Completing the square for LiHeH⁵⁺ as an uneven chain

Nuclei 1–3, of charges 1, 3, 2, are fixed on the z axis at 0, 1 and 2.5. An electron in ℝ³, at distances r₁, r₂, r₃ from them, has H = −½Δ − 1/r₁ − 3/r₂ − 2/r₃ in atomic units. We bound its ground energy E from below by an inequality that holds point by point.

Bounds are rounded outwards (lower ones down, upper ones up). Gaps, and the percentages of them closed, come from the printed numbers.

For any real vector field F, ‖∇ψ + Fψ‖² ≥ 0 shows that E is at least the infimum of W = V + ½div F − ½|F|², V being H's potential. With unit vectors uᵢ pointing away from the nuclei, div uᵢ = 2/rᵢ. So F = u₁ + 3u₂ + 2u₃ cancels V exactly, but reaches |F| = 6 far away and proves only E ≥ −18.

The point group is C∞v, and no two sites are equivalent. The distances are
site | to 1 | to 2 | to 3
1 | 0 | 1 | 2.5
2 | 1 | 0 | 1.5
3 | 2.5 | 1.5 | 0

Keep those cusps but let F = Σ fᵢuᵢ weaken with tᵢ = rᵢ/(rᵢ + 1.2). Then V + ½div F = Σ [(fᵢ − Zᵢ)/rᵢ + ½uᵢ·∇fᵢ], Zᵢ being the charges. Tuning the coefficients, and then searching among round ones nearby, gives
f₁ = 1 − 5.7t₁ − 6.9t₁² + 3.1t₁t₂ + 0.5t₁t₃,
f₂ = 3 − 0.1t₂ + 3.9t₂² + 3.4t₂t₁ + 8.1t₂t₃,
f₃ = 2 − 5.3t₃ − 7.7t₃² + 1.7t₃t₁ + 2.5t₃t₂.
Far away every t is 1, so Σ fᵢ = (−8) + 18.3 + (−6.8) = 3.5 and W = −6.125. At some nearer points, in floating point, with W from the two rounded columns before it:
point | all tᵢ | all fᵢ | V + ½div F | ½F² | W
centroid | 0.49 0.12 0.53 | −3.17 3.77 −2.32 | −2.529 | 4.265 | −6.794
midway 1–2 | 0.29 0.29 0.63 | −0.91 5.09 −3.55 | −3.441 | 3.016 | −6.457
midway 2–3 | 0.59 0.38 0.38 | −3.99 5.51 −0.42 | −4.136 | 1.890 | −6.026
midway 1–3 | 0.51 0.17 0.51 | −3.30 4.11 −2.05 | −2.693 | 4.075 | −6.768
1.2 beyond 1, seen from the centroid | 0.50 0.65 0.76 | −2.38 9.63 −4.53 | −1.657 | 3.681 | −5.338
At a nucleus W stays finite, but can depend on the direction of approach: −5.73 ± 0.80 at 1, −6.88 ± 0.004 at 2 and −6.13 ± 0.84 at 3. The lowest value that a search finds is −6.982, at the distances 0.85, 0.46, 1.8 from the nuclei. Points prove nothing between them, so interval arithmetic covers space, up to symmetry, with about 10000 boxes, and proves W ≥ −6.99 in all of them and beyond. Hence E ≥ −6.99.

W is concave in the coefficients, so tuning them is a convex problem. The proved floors below come from unrounded coefficients, tuned with a penalty on their size and a margin far away to spare boxes; the last column is the optimum without those, on sample points and uncertified. If ten million boxes give no proof, the penalty is raised, and the table counts only the last try. Gaps are measured from the top of −6.849 ≤ E ≤ −6.834, which 20 Sturmian shells give in 0.5 s.
terms in fᵢ | coefficients | E ≥ | gap/(−E) | boxes | time | optimum
tᵢ | 3 | −10.8 | 58% | 600 | 0.2 s | −10.7
up to tᵢ² | 6 | −8.04 | 18% | 1000 | 0.2 s | −8.01
up to tᵢ⁴ | 12 | −7.13 | 4.3% | 200000 | 0.8 s | −7.10
up to tᵢ², tᵢtⱼ | 12 | −6.95 | 1.7% | 40000 | 0.5 s | −6.95
up to tᵢ³, tᵢtⱼ | 15 | −6.911 | 1.1% | 50000 | 0.7 s | −6.908
up to tᵢ⁴, tᵢtⱼ, tᵢ²tⱼ, tᵢtⱼ² | 30 | −6.858 | 0.35% | 100000 | 1.9 s | −6.851

From the optimum −8.01, two more powers of tᵢ close 77% of the gap, and the products tᵢtⱼ instead close 90%. Leaving out one product lowers the optimum −6.95 to −7.08 for t₂t₃ (1.5 apart) and −7.01 for t₁t₂ (1 apart), but widens the fourth row's optimal gap by under a fifth for t₁t₃ (2.5 apart).